Thermal correlation of the spin-½ XY antiferromagnet on the square lattice with two types of bond at T = 6

The infinite square lattice has a site at each integer (x,y). Sites that differ by (1,0) share a bond of type 1, and those that differ by (0,1) share a bond of type 2. Each site has Pauli matrices X, Y, Z, and H is the sum of XᵢXⱼ + YᵢYⱼ over bonds of type 1 and (1/4) XᵢXⱼ + (1/4) YᵢYⱼ over bonds of type 2. Bound ⟨X₁X₂⟩, where spin 1 is on the site at (0,0) and spin 2 is on the site at (1,0), in any equilibrium state at temperature T = 6 that has all of H's symmetries.

Bounds are rounded outwards (lower ones down, upper ones up), unless marked "about". Gaps come from the printed numbers.

In equilibrium no local operator a can lower the free energy, which gives the energy–entropy balance ⟨a†[H,a]⟩/T ≥ ⟨a†a⟩ ln(⟨a†a⟩/⟨aa†⟩). The right side is convex, and so at least its tangent (1 + t)⟨a†a⟩ − c⟨aa†⟩ whenever c ≥ eᵗ.

Number the nearby sites 3 = (−1,0), 4 = (0,1), 5 = (0,−1), 6 = (2,0), 7 = (1,1), 8 = (1,−1). Then [H, X₁] = −2iZ₁Y₂ − 2iZ₁Y₃ − (1/2)iZ₁Y₄ − (1/2)iZ₁Y₅ and [H, Z₁] = −2iY₁X₂ − 2iY₁X₃ + 2iX₁Y₂ + 2iX₁Y₃ − (1/2)iY₁X₄ − (1/2)iY₁X₅ + (1/2)iX₁Y₄ + (1/2)iX₁Y₅, and so on. Symmetry, with complex conjugation, reduces the averages needed below to m₁ = ⟨X₁X₂⟩, m₂ = ⟨Z₁Z₂⟩, m₃ = ⟨X₁X₄⟩, m₄ = ⟨X₂X₃⟩ and m₅ = ⟨X₂X₄⟩. Each inequality is scaled to whole numbers.

For a lower bound:
a = X₁X₂ + Y₁Y₂ − Z₁Z₂ has ⟨a†a⟩ = 3 + 4m₁ − 2m₂, ⟨aa†⟩ = 3 + 4m₁ − 2m₂ and ⟨a†[H,a]⟩ = −16m₁ − 8m₃ − 16m₄ − 8m₅, and with t = 0, c = 1 gives −2m₁ − m₃ − 2m₄ − m₅ ≥ 0.
a = X₂ − X₁ − iY₁Z₂ + iZ₁Y₂ has ⟨a†a⟩ = 4 − 8m₁ − 4m₂, ⟨aa†⟩ = 4 + 4m₂ and ⟨a†[H,a]⟩ = 8 − 32m₁ − 8m₂ − 8m₃ + 16m₄ + 8m₅, and with t = 1, c = 11/4 gives 13 + 32m₁ + 53m₂ − 4m₃ + 8m₄ + 4m₅ ≥ 0.
a = Z₂ − iX₁Y₂ + iY₁X₂ − Z₁ has ⟨a†a⟩ = 4 − 8m₁ − 4m₂, ⟨aa†⟩ = 4 + 8m₁ − 4m₂ and ⟨a†[H,a]⟩ = 16 − 48m₁ − 16m₂ − 8m₃ + 16m₄ + 8m₅, and with t = 3/2, c = 9/2 gives 8 + 36m₁ − 8m₂ − m₃ + 2m₄ + m₅ ≥ 0.
Added with weights 11, 1, 7, these make 69 + 262m₁ − 3m₂ − 22m₃ ≥ 0. As no m exceeds 1 in size, m₁ ≥ −47/131, about −0.359.

For an upper bound:
a = X₁X₂ + Y₁Y₂ + Z₁Z₂ has ⟨a†a⟩ = 3 − 4m₁ − 2m₂, ⟨aa†⟩ = 3 − 4m₁ − 2m₂ and ⟨a†[H,a]⟩ = −16m₁ − 8m₃ + 16m₄ + 8m₅, and with t = 0, c = 1 gives −2m₁ − m₃ + 2m₄ + m₅ ≥ 0.
a = X₂ − X₁ + iY₁Z₂ − iZ₁Y₂ has ⟨a†a⟩ = 4 + 4m₂, ⟨aa†⟩ = 4 − 8m₁ − 4m₂ and ⟨a†[H,a]⟩ = −8 − 16m₁ − 8m₂ − 8m₃, and with t = 0, c = 1 gives −1 − 8m₁ − 7m₂ − m₃ ≥ 0.
a = Z₂ + iX₁Y₂ − iY₁X₂ − Z₁ has ⟨a†a⟩ = 4 + 8m₁ − 4m₂, ⟨aa†⟩ = 4 − 8m₁ − 4m₂ and ⟨a†[H,a]⟩ = −16 − 48m₁ + 16m₂ − 8m₃ − 16m₄ − 8m₅, and with t = 0, c = 1 gives −2 − 18m₁ + 2m₂ − m₃ − 2m₄ − m₅ ≥ 0.
Added with weights 4, 1, 4, these make −9 − 88m₁ + m₂ − 9m₃ ≥ 0. As no m exceeds 1 in size, m₁ ≤ 1/88, about 0.011.

Imposing this for every a on k connected sites, at 12 equally spaced t up to ±0.6875, with stationarity and positive density matrices on k + 1 sites, is a semidefinite program. Gaps are relative to the size of a 14-site cluster's uncertified −0.16.
k | shapes of k sites | unknown averages | m₁ ≥ | m₁ ≤ | gap | time
1 | 1 | 4 | −1.000 | 0.252 | 783% | 0.1 s
2 | 2 | 10 | −0.255 | −0.102 | 96% | 0.2 s
3 | 3 | 100 | −0.214 | −0.130 | 53% | 2 s

At k = 3, the range is [−0.708, 0.708] without the balance inequalities, [−0.579, −0.129] with only the negative t, [−0.215, −0.108] with only the positive t, and [−0.221, −0.128] with four t up to ±0.5625. Leaving out stationarity changes neither end by as much as 0.001. At other temperatures, with the t spaced to suit, it is [−0.044, −0.039] at T = 24, [−0.092, −0.075] at T = 12, [−0.498, −0.187] at T = 3 and [−0.690, −0.204] at T = 3/2.